The Neumann gap of a polyomino of 26 squares

· A B C D E F
· G H I J · ·
· K L M · · ·
N O P Q · · ·
R S T U · · ·
V W X Y Z · ·

With ∂ψ/∂n = 0 on the boundary of these 26 unit squares, the continuum −∇² has λ₁ = 0. Bound λ₂. How good are the upper bounds from its area and moments?

Bounds are rounded outwards (lower ones down, upper ones up). Widths and ratios come from the printed bounds.

Let m be the mean of ψ on a square. Over adjacent pairs, Σ(m − m′)² ≤ ∫|∇ψ|², and the variance within the squares is at most ∫|∇ψ|²/π². Adding the variances between and within them gives 1/λ₂ ≤ 1/a + 1/π², where a is the gap of the squares' graph Laplacian.

Dropping AG, CI, DJ, GK, IM, OP, PQ, RS, ST, TU, VW, WX and XY leaves a tree. Join every pair of squares by its path. By Cauchy–Schwarz, 26/a is at most the largest total length of the paths through one link.

link | smaller side | sizes | each side's summed distances to it | total length
HL | ABCDEFGHIJ | 10, 16 | 21, 43 | 10×16 + 16×21 + 10×43 = 926
KL | KNORSVW | 7, 19 | 15, 52 | 7×19 + 19×15 + 7×52 = 782
KO | NORSVW | 6, 20 | 9, 71 | 6×20 + 20×9 + 6×71 = 726
BH | ABCDEF | 6, 20 | 11, 63 | 6×20 + 20×11 + 6×63 = 718
LM | MQUYZ | 5, 21 | 10, 59 | 5×21 + 21×10 + 5×59 = 610
BC | CDEF | 4, 22 | 6, 84 | 4×22 + 22×6 + 4×84 = 556
MQ | QUYZ | 4, 22 | 6, 80 | 4×22 + 22×6 + 4×80 = 540
CD | DEF | 3, 23 | 3, 106 | 3×23 + 23×3 + 3×106 = 456
QU | UYZ | 3, 23 | 3, 102 | 3×23 + 23×3 + 3×102 = 444
NO | NRV | 3, 23 | 3, 94 | 3×23 + 23×3 + 3×94 = 420
LP | PTX | 3, 23 | 3, 68 | 3×23 + 23×3 + 3×68 = 342
DE | EF | 2, 24 | 1, 129 | 2×24 + 24×1 + 2×129 = 330
UY | YZ | 2, 24 | 1, 125 | 2×24 + 24×1 + 2×125 = 322
NR | RV | 2, 24 | 1, 117 | 2×24 + 24×1 + 2×117 = 306
OS | SW | 2, 24 | 1, 97 | 2×24 + 24×1 + 2×97 = 266
PT | TX | 2, 24 | 1, 91 | 2×24 + 24×1 + 2×91 = 254
HI | IJ | 2, 24 | 1, 77 | 2×24 + 24×1 + 2×77 = 226
EF | F | 1, 25 | 0, 153 | 25 + 153 = 178
YZ | Z | 1, 25 | 0, 149 | 25 + 149 = 174
RV | V | 1, 25 | 0, 141 | 25 + 141 = 166
SW | W | 1, 25 | 0, 121 | 25 + 121 = 146
TX | X | 1, 25 | 0, 115 | 25 + 115 = 140
IJ | J | 1, 25 | 0, 101 | 25 + 101 = 126
AB | A | 1, 25 | 0, 93 | 25 + 93 = 118
GH | G | 1, 25 | 0, 79 | 25 + 79 = 104

So a ≥ 13/463 and λ₂ ≥ 0.0279. The full Laplacian has the diagonal (2, 3, 3, 3, 2, 1, 3, 4, 4, 2, 3, 4, 3, 2, 4, 4, 3, 3, 4, 4, 3, 2, 3, 3, 3, 1). With 0.132 taken off it, the pivots are 1.87, 2.33, 2.44, 2.46, 1.46, 0.184, 2.18, 2.58, 2.62, 0.040, −0.027, 631, 8.20, 1.87, 3.03, 3.42, 2.54, 2.23, 2.87, 3.12, 2.09, 1.30, 1.31, 1.33, 1.17, 0.010. Only K's is negative, so a > 0.132 and λ₂ ≥ 0.130. From above, try a bilinear ψ with these corner values:

  ·   6   7   9  13  18  22  24
  ·   5   6   8  12  16  22  24
  ·   1   2   4   8  13   ·   ·
 −8  −5  −3  −1  −1   ·   ·   ·
 −9  −8  −7  −6  −6   ·   ·   ·
−11 −10 −10 −10 −11 −12   ·   ·
−11 −11 −11 −11 −12 −12   ·   ·

Summed from A to Z, ∫|∇ψ|² = (12 + 30 + 102 + 136 + 160 + 24 + 102 + 120 + 192 + 196 + 196 + 174 + 334 + 52 + 88 + 136 + 150 + 30 + 40 + 76 + 124 + 4 + 6 + 6 + 12 + 4)/6 = 1253/3, ∫ψ² = (1302 + 2040 + 4020 + 7900 + 13768 + 19056 + 492 + 960 + 2400 + 5500 + 154 + 96 + 388 + 2050 + 1234 + 718 + 516 + 3264 + 2776 + 2488 + 2512 + 4162 + 3972 + 3972 + 4362 + 4972)/36 = 47537/18 and ∫ψ = 3/2. Without its mean, ψ gives λ₂ ≤ 0.159. On triangles of diameter h, Crouzeix–Raviart elements with Liu's correction, and conforming linear ones, give these lower and upper bounds:

h | edges | lower | upper | width/upper | time
1 | 170 | 0.139 | 0.157 | 11% | 10 ms
1/2 | 652 | 0.1438 | 0.1505 | 4.5% | 30 ms
1/4 | 2552 | 0.1456 | 0.1482 | 1.8% | 60 ms
1/8 | 10096 | 0.14635 | 0.14735 | 0.68% | 0.6 s (also bounding λ₃ to λ₆)

From the picture's lower left corner, the centroid is (36/13, 40/13), the variances of x and y are 1195/507 and 1765/507, and their covariance is 753/676. So 2x + 3y, less its mean, gives λ₂ ≤ 0.241, which is 1.6 times the table's 0.14735. The disc of equal area (Szegő–Weinberger) gives 1.8412²π/26 ≤ 0.410, or 2.8 times.